Covering a molecule with small reduced density matrices: one C=O bond and two lone pairs of the molecule O=C1OCO1 with its O1–C2 bond stretched to 1.50 Å

The molecule C₂H₂O₃ (SMILES O=C1OCO1, with its heavy atoms numbered from the left), with its O1–C2 bond stretched from 1.17 to 1.50 Å. We keep 8 electrons in 6 delocalized RHF/6-31G orbitals, named by their main parts, and freeze the other 30. Filled in the mean field: 1 = σ(O1–C2), 2 = p(O3) + p(O5) + π(O1–C2), 3 = p(O3) − p(O5), 4 = π(O1–C2). Empty: 5 = π*(O1–C2), 6 = σ*(O1–C2).

H = Σ h_pq E_pq + ½ Σ (pq|rs)(E_pq E_rs − δ_qr E_ps), where E_pq = a_p†a_q + b_p†b_q, and a and b annihilate up and down electrons. Our bounds are for this finite model, defined by these rounded integrals, with h_pq = h_qp, (pq|rs) = (qp|rs) = (rs|pq) and all others zero. All energies are in millihartree.
h11 = −3741, h22 = −3016, h33 = −2820, h44 = −2979, h55 = −2897, h66 = −2942, h16 = −30, h24 = −96, h25 = 160, h45 = −25
(11|11) = 708, (11|22) = 322, (11|33) = 264, (11|44) = 514, (11|55) = 490, (11|66) = 659, (22|22) = 444, (22|33) = 466, (22|44) = 265, (22|55) = 398, (22|66) = 305, (33|33) = 520, (33|44) = 235, (33|55) = 356, (33|66) = 255, (44|44) = 602, (44|55) = 387, (44|66) = 559, (55|55) = 515, (55|66) = 469, (66|66) = 685
(12|12) = 12, (14|14) = 35, (15|15) = 36, (16|16) = 185, (23|23) = 201, (24|24) = 38, (25|25) = 73, (26|26) = 7, (34|34) = 26, (35|35) = 52, (36|36) = 1, (45|45) = 94, (46|46) = 26, (56|56) = 33
(11|24) = 74, (11|25) = −78, (11|45) = 39, (22|16) = −58, (22|24) = −43, (22|25) = 15, (22|45) = −65, (33|16) = −47, (33|24) = −71, (33|25) = 61, (33|45) = −72, (44|16) = 124, (44|24) = 76, (44|25) = −11, (44|45) = 137, (55|16) = −70, (55|24) = 26, (55|25) = −75, (55|45) = −31, (66|16) = 75, (66|24) = 77, (66|25) = −57, (66|45) = 83
(12|14) = 16, (12|15) = −17, (12|26) = −7, (12|56) = 19, (14|15) = −12, (14|26) = −4, (14|46) = 16, (14|56) = 27, (15|26) = 14, (15|46) = 16, (15|56) = −26, (16|24) = 21, (16|25) = 46, (16|45) = 100, (23|34) = −72, (23|35) = 99, (24|25) = −32, (24|45) = 37, (25|45) = 15, (26|46) = 7, (26|56) = −10, (34|35) = −37, (46|56) = 4

We want to raise a lower bound on the energy E of the lowest singlet by treating small clusters of orbitals exactly. Which clusters should they be, and how much does it matter that they agree where they overlap? The variational 2-RDM (two-electron reduced density matrix) lower bound, or bootstrap, is a semidefinite program. Its unknowns are the one- and two-body moments (expectation values), and it minimizes ⟨H⟩ under conditions that the true state meets. The moments that it finds, the minimizer, need not be those of any state. They can be taken real, and averaged over spin rotations and the changes of orbitals' signs that leave H unchanged. We start with the sum rules ⟨N⟩ = 8, ⟨E_pq N⟩ = 8⟨E_pq⟩ and ⟨S²⟩ = 0, and with ⟨O†O⟩ ≥ 0 for every O that removes two electrons (the P condition), adds two (Q) or moves one (G). At each step we try several further conditions, and keep the cheapest that gains at least nine tenths as much as the best.

For orbital 1, say, n1 = E11, m1 = 2 − n1, S1 is its spin, and z1, s1 and d1 project on zero, single and double occupation. A configuration lists the number of electrons in each orbital. The upper bound comes from a trial state, here the lowest singlet eigenvector, at −15268.543. Its main configurations, with their weights rounded down, are 222200 91.2%, 222110 2.5%, 122111 2.2%, 222020 1.7%, 022202 0.83%, 112211 0.25%. Numbers are computed in floating point unless they are called proved. Proved bounds are rounded outwards. Unproved energies and gains can be off by 1 in their last digit, as we round them so that they add up. Working uses the printed numbers, an expectation value given without working uses the unrounded moments, and a 0 may be a small number rounded.

Step 1. P, Q and G give −15272.060, which leaves a gap of 3.517. We show a few of the moments, rounded, in units of 10⁻⁵. We mostly pick ones that differ a lot from the trial state's, or that a test below depends on.
moment | meaning | trial state | minimizer
d6 | σ*(O1–C2) doubly occupied | 992 | 1147
m1m2 | holes in σ(O1–C2) times holes in orbital 2 | 294 | 535
m1n6 | holes in σ(O1–C2) times electrons in σ*(O1–C2) | 6487 | 7612
n5n6 | electrons in π*(O1–C2) times electrons in σ*(O1–C2) | 3039 | 4212
S5·S6 | spin correlation of π*(O1–C2) and σ*(O1–C2) | −916 | −1193
E61² | a pair from σ(O1–C2) to σ*(O1–C2) | −18471 | −19924
E61E54 | electrons from σ(O1–C2) to σ*(O1–C2) and from π(O1–C2) to π*(O1–C2) | −26392 | −28394
Against the trial state, the minimizer changes the terms of H that move no electrons by +7.27. Among the others, it saves most on moving two electrons from σ(O1–C2) and π(O1–C2) to π*(O1–C2) and σ*(O1–C2) (−4.22), then a pair from σ(O1–C2) to σ*(O1–C2) (−2.69), then an electron from σ(O1–C2) to σ*(O1–C2) (−1.79).

Erdahl's T1 condition is ⟨O†O + OO†⟩ ≥ 0 for any sum O of products of three annihilators. The three-body terms cancel. T2 is like T1, but for products of a creator followed by two annihilators. The negative eigenvalues of the whole T1 matrix, over spin orbitals, add up to −3504 in those units, with most weight on products of the orbitals 456 (14%), 145 (11%), 156 (11%) and 155 (9%). Those of T2 add up to −25354, led by 5†46 (5%), 4†15 (5%), 5†16 (5%) and 4†16 (4%).

To find the numbered tests, we scan thousands of simple inequalities at the minimizer, and pick a few that it breaks, favouring short ones with a large estimated gain.

(1) X = n6 − m1, the electrons in σ(O1–C2) and σ*(O1–C2) less 2, takes integer values, so X² ≥ X.
⟨X⟩ = ⟨n6 − m1⟩ = 5520 − 5249 = 271
⟨X²⟩ = ⟨m1 + n6 + 2 z1 + 2 d6 − 2 m1n6⟩ = 5249 + 5520 + 2(1107) + 2(1147) − 2(7612) = 53
⟨½X(X − 1)⟩ = ½(53) − ½(271) = −109, which is impossible. The trial state gives 221.

(2) An odd number of electrons in orbitals 2 and 3 leaves a net spin. With Y = 2 m1 − m2 − m3 − 2 n6 + 1 and T = S2 + S3, Y + 2Tz is odd, so its square is at least 1, and averaging over rotations gives 3Y² + 4T² ≥ 3.
⟨Y²⟩ = ⟨1 + 8 m1 − m2 − m3 + 8 z1 + 2 z2 + 2 z3 + 8 d6 − 4 m1m2 − 4 m1m3 − 8 m1n6 + 2 m2m3 + 4 m2n6 + 4 m3n6⟩ = 100000 + 8(5249) − 1066 − 212 + 8(1107) + 2(257) + 2(105) + 8(1147) − 4(535) − 4(65) − 8(7612) + 2(2) + 4(550) + 4(94) = 98754
⟨T²⟩ = ⟨¾ s2 + ¾ s3 + 2 S2·S3⟩ = ¾(552) + ¾(2) + 2(−1) = 413.5
⟨3Y² + 4T² − 3⟩ = 3(98754) + 4(413.5) − 300000 = −2084, which is impossible. The trial state gives 5821.

We can ask that a few orbitals have a positive reduced density matrix, with only the electron numbers and spins that the other orbitals can complete. Its higher moments are new unknowns, shared with any other condition on those orbitals.
A condition's cost is its number of Lagrange multipliers: one for an equation or inequality, and r(r + 1)/2 for each spin block with r rows, which makes 2034 for P, Q and G. Its least eigenvalue is that of its matrix at the current minimizer, in the moments' units, with a row for each distinct product of operators. Its gain is the rise in the bound when we add it and solve again. A density matrix has a row for each allowed state. Higher moments are chosen to make the least eigenvalue as large as possible, even where kept conditions share them.
We rank the small sets of orbitals by an estimate of their gain, and try the leading ones and a few others. Once we have kept two sets of four orbitals, we rank only sets of three, and try a set of four only if a test points to it or it was a runner-up in the last step.
condition | cost | least eigenvalue | gain
density matrix of {1,6} | 15 | −14 | 0.033
density matrix of {1,4,5} | 91 | −25 | 0.241
density matrix of {1,4,6} | 91 | −23 | 0.371
density matrix of {1,5,6} | 91 | −30 | 0.843
density matrix of {2,3,4} | 91 | −1.6 | 0.010
density matrix of {1,2,3,6} | 507 | −6.0 | 0.135
density matrix of {1,2,5,6} | 507 | −17 | 1.344
density matrix of {1,4,5,6} | 507 | −36 | 2.253
We keep the density matrix of {1,4,5,6}, and the gap falls to 1.264.

T2′ extends T2 by letting each of its two squares add its own single annihilators, on any of the same orbitals, to O. Braces limit O to some orbitals. Doublet or quartet limits O to that spin. An independent density matrix keeps its higher moments to itself, which matters only if it has two or more orbitals in common with another.
How much of that density matrix was needed? Each of these follows from it, and is tried in its place.
condition | cost | least eigenvalue | gain | part of its gain
T1 on {1,4,5,6} | 220 | −353 | 0.930 | 41%
quartet T2 on {1,4,5,6} | 300 | −444 | 1.362 | 60%
density matrices of {1,4,5}, {1,4,6}, {1,5,6} and {4,5,6} | 364 | −30 | 1.201 | 53%
independent density matrices of {1,4,5}, {1,4,6}, {1,5,6} and {4,5,6} | 364 | – | 1.062 | 47%
T2′ on {1,4,5,6} | 2928 | −883 | 1.701 | 75%
T1 on {1,4,5,6} plus T2′ on {1,4,5,6} | 3148 | – | 1.701 | 75%

Step 2.
moment | meaning | trial state | minimizer
m1 | holes in σ(O1–C2) | 4771 | 4993
n6 | electrons in σ*(O1–C2) | 4866 | 5117
z3 | orbital 3 empty | 98 | 111
S2·S3 | spin correlation of orbital 2 and orbital 3 | 0 | 9
E61E54 | electrons from σ(O1–C2) to σ*(O1–C2) and from π(O1–C2) to π*(O1–C2) | −26392 | −27240

(3) The spin of orbital 2 can couple to orbital 3 only while that holds one electron, and S2·S3 is −¾ in a singlet and ¼ in a triplet. So S2·S3 ≤ ¼ s3.
⟨¼ s3 − S2·S3⟩ = ¼(2) − 9 = −8.5, which is impossible. The trial state gives 0.

(4) The spin of orbital 3 can't pair fully with π*(O1–C2) and σ*(O1–C2) at once. They have spin j ≤ 1, and its product with a spin ½ is at least −(j + 1)/2. So S3·(S5 + S6) ≥ −s3.
⟨s3 + S3·S5 + S3·S6⟩ = 2 + 0 + (−15) = −13, which is impossible. The trial state gives 0.

condition | cost | least eigenvalue | gain if independent | gain
density matrix of {2,3} | 15 | −4.2 | – | 0.054
density matrix of {1,2,3} | 91 | −1.2 | – | 0.059
density matrix of {1,3,5} | 91 | −0.04 | 0.002 | 0.002
density matrix of {2,3,5} | 91 | −1.8 | – | 0.063
density matrix of {2,3,6} | 91 | −1.3 | – | 0.077
density matrix of {3,5,6} | 91 | −1.3 | 0.054 | 0.055
density matrix of {1,2,4,5} | 507 | −3.9 | 0.185 | 0.357
density matrix of {1,2,5,6} | 507 | −5.3 | 0.360 | 0.378
We keep the density matrix of {1,2,5,6}, and the gap falls to 0.886.

Step 3. The unit is now 10⁻⁴.
moment | meaning | trial state | minimizer
m1 | holes in σ(O1–C2) | 477 | 495
n6 | electrons in σ*(O1–C2) | 487 | 506
S3·S6 | spin correlation of orbital 3 and σ*(O1–C2) | 0 | −2
E61² | a pair from σ(O1–C2) to σ*(O1–C2) | −1847 | −1903
E61E54 | electrons from σ(O1–C2) to σ*(O1–C2) and from π(O1–C2) to π*(O1–C2) | −2639 | −2711

The negative eigenvalues of T1 add up to −17, led by 156 (21%), 146 (18%), 116 (13%) and 456 (12%). Those of T2 add up to −196, led by 6†16 (6%), 1†16 (4%), 5†16 (4%) and 3†36 (3%).

(5) W = 2 S3·S6 + S1·S3 vanishes unless orbital 3 has an unpaired electron. If only orbital 6 has one too, W ≥ −3/2, and if only 1 has, W ≥ −¾. If both have, W is ¾ in the quartet and −¾ ± ½√3 in the doublets. So, rounding down, W ≥ −(13/8) s3.
⟨(13/8) s3 + 2 S3·S6 + S1·S3⟩ = (13/8)(0) + 2(−2) + 1 = −3, which is impossible. The trial state gives 0.

condition | cost | least eigenvalue | gain if independent | gain
density matrix of {1,3,6} | 91 | −0.18 | 0.055 | 0.055
density matrix of {2,3,6} | 91 | −0.14 | 0.041 | 0.042
density matrix of {2,4,5} | 91 | 0 | 0.000 | 0.023
density matrix of {3,4,6} | 91 | −0.15 | 0.039 | 0.039
density matrix of {1,2,4,5} | 507 | −0.11 | 0.036 | 0.518
The last addition has raised the gain of the density matrix of {1,2,4,5} from 0.357 to 0.518. We keep the density matrix of {1,2,4,5}, and the gap falls to 0.368.

In one more step we solve with 6 conditions, but the one that we would keep narrows the gap by under 1%. We stop without it.

These three additions cost 1521. Leaving out each addition in turn would lose 1.385, 0.539 and 0.518. For comparison, P, Q and G would leave 2.086 with the density matrices of all triples at a cost of 1820, or 1.551 with all of T1 at a cost of 2695, or 0.292 with all of T2′ at a cost of 30201.

For the conditions that we kept, the Lagrange multipliers write H as a constant plus terms with nonnegative expectation values (a sum-of-squares certificate, too long to print). Rounding them and the trial state, checking in exact arithmetic and rounding the result outwards proves −15268.912 ≤ E ≤ −15268.543.
Evaluating the certificate in the trial state shows where the remaining gap is, rounded so as to add up: 0.020 in P, 0.060 in Q, 0.241 in G, 0.023 in the density matrix of {1,4,5,6}, 0.016 in the density matrix of {1,2,5,6} and 0.008 in the density matrix of {1,2,4,5}.